Gap of an XYZ ferromagnet at its factorizing field on the triangular lattice

Spins ½ sit on the triangular lattice (each site has 6 neighbours). H sums a term h over the bonds: P + (1/2)Q, where P projects on 3|↑↑⟩ − 5|↓↓⟩ and Q on the singlet. Bound the least nonzero level Δ in the limit of large tori.

All bounds are rounded outwards (lower ones down, upper ones up). The percentage width comes from the printed bounds.

In Pauli matrices, h = 3/8 − (47/136)XX′ + (13/136)YY′ + (1/8)ZZ′ − (2/17)(Z + Z′). The two uniform products of |↑⟩ ± (√15/5)|↓⟩ have zero energy, and overlap by 1/4 per site.

Upper bounds. Call one ground state's spin 0 and the orthogonal spin 1. Then h gives 01 the energy 47/68 and 11 the energy 2/17, with amplitude 13/68 for 01 ↔ 10 and −√15/17 for 01 ↔ 11. Waves of a few flips become orthogonal to both ground states on large tori. One flip spread evenly over all sites costs 6 × 15/17 = 90/17. The normalized uniform waves of one flip and two on bonds have the matrix [[90/17,−6√5/17], [−6√5/17,265/34]], whose lowest level gives Δ ≤ 5.07. The best one-flip Bloch wave found gives Δ ≤ 3.58. Bloch waves of all configurations within 1 move of one flip (4 per cell, 0.04 s) give 3.53, and 98.4% of the best one's weight is on single flips. Allowing up to 5 moves gains nothing in the first 3 digits.

Lower bounds come from H² ≥ γH. In H², products of disjoint bonds are ≥ 0, and adjacent ones obey {h,h′} ≥ −c(h + h′), with c set by the worse parity sector of three spins:
on ↓↑↑, ↑↓↑, ↑↑↓, ↓↓↓: h + h′ = [[35,−17,0,−30], [−17,34,−17,0], [0,−17,35,−30], [−30,0,−30,100]]/68, {h,h′} = [[612,−595,1189,−2010], [−595,578,−595,1020], [1189,−595,612,−2010], [−2010,1020,−2010,5000]]/4624, c = 0.2424 ≤ 0.243
Also (1/2)h ≤ h² ≤ h. So each bond is left with γ = 1/2 − 10 × 0.243 ≈ −1.9, which proves nothing.

Knabe's argument squares the star of bonds at each site, which counts each adjacent pair once and each h² twice. The star of 6 has gap ≥ 0.617. Then each bond is left with γ = 0.617 + 0.617 − 1, and Δ ≥ 0.234.
The triangles of bonds have gap 69/68. Square each instead, correct the count of h², and pay c for the adjacent pairs left over. Then each bond is left with γ = 2 × 69/68 − 1 − 6 × 0.243 ≈ −0.43, which proves nothing.

A semidefinite program instead splits H² − γH, sharing out its nearby products and each P and Q among clusters so that every cluster's operator is ≥ 0:
clusters added | shapes so far | unknown weights | Δ ≥ | seconds
three connected sites | 3 | 6 | 0.170 | 0.02
a site with its neighbours and all their mutual bonds | 4 | 19 | 3.06 | 0.2
all connected sets of 4 | 11 | 71 | 3.06 | 0.3
all connected sets of 5 | 33 | 377 | 3.31 | 1
Without the products of disjoint bonds, the last row would give 1.48.

So 3.31 ≤ Δ ≤ 3.53, a width of 6.2% of the upper bound.